¹⁴⁸Dy in the g7/2–d5/2–d3/2–h11/2–s1/2 shell model with a Gaussian force

¹⁴⁸Dy is modelled as 16 protons outside an inert ¹³²Sn core, in the finite basis of the orbits 0g7/2, 1d5/2, 1d3/2, 0h11/2 and 2s1/2 at ε = 0, 1, 2.4, 2.8 and 3 MeV. They interact only through the force v exp(−r₁₂²/b²), for oscillator orbitals of length b, with v = −24 MeV in spin singlets and 0 MeV in triplets. Bound the ground-state energy E, the lowest of 3.2×10⁷ levels.

Bounds are rounded outwards (lower ones down, upper ones up). Gaps come from the printed numbers, and each set of other percentages is rounded to sum to 100%, counting any unlisted rest.

Some diagonal elements of the interaction V, in MeV:
d5/2–d5/2, J = 0, 2, 4: −1.19, −0.44, −0.22
d5/2–d3/2, J = 1…4: 0, −0.22, 0, −0.89
d5/2–h11/2, J = 3…8: −0.70, −0.18, −0.27, −0.07, −0.18, 0
d3/2–d3/2, J = 0, 2: −0.79, −0.26
d3/2–h11/2, J = 4…7: −0.03, −0.12, −0.07, −0.49
h11/2–h11/2, J = 0, 2, 4, 6, 8, 10: −1.17, −0.64, −0.33, −0.20, −0.14, −0.11
Between J = 0 pairs in g7/2, d5/2, d3/2, h11/2, s1/2, V ≈ [−1.07, −0.38, −0.31, −1.01, −0.16; −0.38, −1.19, −0.97, −0.46, −0.48; −0.31, −0.97, −0.79, −0.37, −0.39; −1.01, −0.46, −0.37, −1.17, −0.21; −0.16, −0.48, −0.39, −0.21, −1.23].

Average over all determinants of (g7/2)⁸ (d5/2)⁶ (d3/2)². Pair counts times means of the unrounded V are 28·(−0.2648) for g7/2–g7/2, 48·(−0.2298) for g7/2–d5/2, 16·(−0.2057) for g7/2–d3/2, 15·(−0.3608) for d5/2–d5/2, 12·(−0.3798) for d5/2–d3/2 and 1·(−0.3482) for d3/2–d3/2. With Σε = 10.8, this centroid gives E ≤ −21.25.

H is the sum over 120 pairs of V + (ε₁ + ε₂)/15, whose lowest eigenvalues are at least −2.825 (J = 0⁺), −1.759 (J = 2⁺), −1.231 (J = 0⁺), −1.143 (J = 4⁺) and −0.878 (J = 9⁻). So E ≥ 120·(−2.825) ≥ −339.00. By Yang's bound one pair state holds at most 16·18/(2·32) = 9/2 pairs, so filling the multiplets gives E ≥ (9/2)·(−2.825) + (45/2)·(−1.759) + (9/2)·(−1.231) + (81/2)·(−1.143) + 48·(−0.878) ≥ −146.27.

Minimizing ⟨H⟩ over two-body density matrices that obey necessary conditions gives a lower bound. Coupled to good angular momentum, the matrix has 160 entries. D, Q and G require ⟨O†O⟩ ≥ 0 for O = aa, a†a† and a†a, and T1 and T2 require ⟨O†O + OO†⟩ ≥ 0 for a†a†a† and a†a†a, in blocks labelled by the rank and parity of O. Where a row's optimum clearly violates a block not yet imposed, one is named.
conditions | blocks, largest size | E ≥ | gap | violated eigenvalue | time
D | 17, 9 | −338.95 | 16710% | G(1⁺): −11 | 30 ms
DQ | 34, 9 | −330.06 | 16239% | G(1⁺): −7.0 | 50 ms
DG | 37, 14 | −24.45 | 69% | Q(0⁺): −0.32 | 0.1 s
DQG | 54, 14 | −24.16 | 54% | T2(3/2⁻): −0.059 | 0.2 s
+T1 | 81, 37 | −23.99 | 45% | T2(5/2⁺): −0.029 | 1 s
+T2 | 112, 118 | −23.59 | 24% | – | 13 s
From above, Hartree–Fock (0.1 s) gives −21.52 and seniority 0 (110 states, 80 ms) gives −23.14. So −23.59 ≤ E ≤ −23.14 MeV, with the lower bound from the +T2 row, whose own certificate isn't printed. Gaps to that upper bound are shares of 1.89 MeV, the trial state's gain below the centroid, and include that state's own error.

In the trial state, the DQG certificate's squares make up its gap of 1.02 MeV (G 75%, Q 16%, D 9%). Of its 20 G blocks, these matter most. Listed, from unrounded values, are the lowest eigenvalue at the DQ optimum, the MeV lost if the block is dropped, its squares' value in the trial state, and the main transitions in its leading square.
block | eigenvalue | loss | value | transitions
(1⁺) | −7.00 | 21 | 0.01 | 30% d5/2→d5/2, 23% d3/2→d5/2, 19% h11/2→h11/2
(2⁻) | −7.00 | 2.0 | 0.25 | 94% h11/2→g7/2, 6% g7/2→h11/2
(3⁺) | −7.00 | 1.1 | 0.01 | 41% h11/2→h11/2, 27% d5/2→d5/2, 15% s1/2→d5/2
(3⁻) | −7.00 | 0.65 | 0.12 | 60% h11/2→g7/2, 35% h11/2→d5/2, 4% d5/2→h11/2
(4⁻) | −7.00 | 0.63 | 0.12 | 44% h11/2→d3/2, 40% h11/2→g7/2, 9% h11/2→d5/2
(2⁺) | −7.00 | 0.18 | 0.11 | 31% d3/2→d5/2, 24% s1/2→d5/2, 12% d5/2→g7/2
(5⁻) | −7.00 | 0.13 | 0.04 | 50% h11/2→g7/2, 26% h11/2→d3/2, 11% h11/2→s1/2
(5⁺) | −7.00 | 0.083 | 0.003 | 62% h11/2→h11/2, 18% g7/2→g7/2, 15% d5/2→d5/2

The orbits' occupations (uncertified), and the number of pairs in the fullest J = 0 state, with I the total spin:
optimum | g7/2 | d5/2 | d3/2 | h11/2 | s1/2 | pairs | ⟨I²⟩
DQ | 4.00 | 3.00 | 2.00 | 6.00 | 1.00 | 120.00 | −4368.0
DQG | 7.57 | 5.52 | 1.96 | 0.71 | 0.25 | 1.62 | 0.006
+T1 | 7.61 | 5.45 | 1.88 | 0.79 | 0.26 | 1.86 | 0.02
+T2 | 7.69 | 5.49 | 1.88 | 0.67 | 0.28 | 1.80 | 2.0
Hartree–Fock | 7.99 | 5.96 | 1.96 | 0 | 0.09 | 1.00 | 3.5
seniority 0 | 7.67 | 5.43 | 1.84 | 0.76 | 0.30 | 2.06 | 0

With ⟨H⟩ ≤ −23.14 added, the last rung proves that the lowest state has, on average, 6.97 to 7.98 nucleons in g7/2, 4.60 to 5.95 in d5/2, 0.80 to 2.73 in d3/2, 0.08 to 1.97 in h11/2 and 0.00 to 1.13 in s1/2.